Inversion of the difluoromethyl radical with a breathing coordinate

In the difluoromethyl radical (SMILES F[CH]F), let x be the part of the nuclei's displacement that changes sign when the pyramid at C inverts, and y the accompanying part that does not, in mass-weighted units of 0.561 and 0.148 √u Å. In cm⁻¹, on the whole plane,

H = −53.6 ∂²/∂x² − 766 ∂²/∂y² + V(x) + 2210(y − x²)², V = −3520x² + 1399x⁴.

The surface was fitted to B3LYP/def2-TZVPP energies near the valley, for |x| ≤ 1.25 (rms error 70 cm⁻¹); the rounded numbers define H. With other modes frozen and an approximate barrier, its splittings can be far from the molecule's. Bound the lowest levels that are even and odd in x, E₀ and E₁, and δ = E₁ − E₀. All claims are about this model, not about experiment.

Bounds, including intermediate ones, derived ones and any figure marked "at least", are rounded outwards (lower ones down, upper ones up). Percentages and values of δ come from the printed numbers.

The valley y = x² has minima of −2214.2 at x = ±1.122. At each x, the motion in y is an oscillator with ground energy √(766·2210) ≥ 1301.099. Replacing it by that number lowers H (Brattsev and Epstein's form of the Born–Oppenheimer bound). The remaining −53.6 d²/dx² + V has certified levels above −1623.538 and −1622.912, so E₀ and E₁ are at least −322.439 and −321.813.

The same oscillator state, f(x)exp(−a(y − x²)²/2) with a = √(2210/766), gives Born and Huang's upper bounds. Its dependence on x adds 2·53.6·ax² ≤ 182.1x² to V, and the levels are at most −117.174 and −115.964. Holding the Gaussian at y = 1.1 instead turns V into 2674.1 − 8382x² + 3609x⁴, and gives 31.725 and 31.745.

For a convergent lower bound, set aside 0.2 of the spring as a fixed oscillator:

2210(y − x²)² = 442(y − 1.1)² + 1768S² − (442/0.8)(x² − 1.1)², S = y − 1.1 − (x² − 1.1)/0.8.

V plus the negative term is about −25352.47 + 6837.7x² + 846.5(x² − 5.4)². So H is two oscillators, with quanta 1210.8 and 1163.7, plus squares. Bazley and Fox's S² ≥ SPS, with P the projector on products of N states in x, of one parity, and L in y, and the like for the other square, leaves a finite matrix. The upper ends are Ritz values in (N + 1) × (L + 1) states. Past 8 × 6, each row is the tightest on E₀ of three sizes tried.

N × L | E₀ | E₁ | δ | time
3 × 2 | [−16800, 550] | [−15543, 373] | [−16093, 17173] | 20 ms
4 × 3 | [−14275, 142] | [−12995, 45] | [−13137, 14320] | 30 ms
6 × 4 | [−9084, −142] | [−7754, −157] | [−7612, 8927] | 30 ms
8 × 6 | [−3691, −182] | [−2318, −182] | [−2136, 3509] | 40 ms
11 × 8 | [−187.1, −185.4] | [−186.3, −184.7] | [−0.9, 2.4] | 70 ms
11 × 14 | [−185.875, −185.835] | [−185.106, −185.087] | [0.729, 0.788] | 200 ms
15 × 19 | [−185.839115, −185.839057] | [−185.089384, −185.089340] | [0.74967, 0.74978] | 500 ms

This passes the adiabatic lower bound at 11 × 8. Relative to the zero-point energy 2030, that bound is off by 6.7%, Born and Huang's by 3.4% and the fixed Gaussian's by 11%. For this model of the difluoromethyl radical, the best bounds above give 0.74967 ≤ δ ≤ 0.74978. Differences of one-sided bounds are not bounds: the valley alone gives δ ≈ 0.626 (too low), Born and Huang's state gives δ ≈ 1.21 (too high) and the fixed Gaussian gives δ ≈ 0.02 (too low). E₀ lies below the saddle's energy plus the zero-point energy in y, by at least 1400.

Gaps and ratios use the printed bounds unless stated. Intermediate decimals and uncertified values are each rounded from full precision.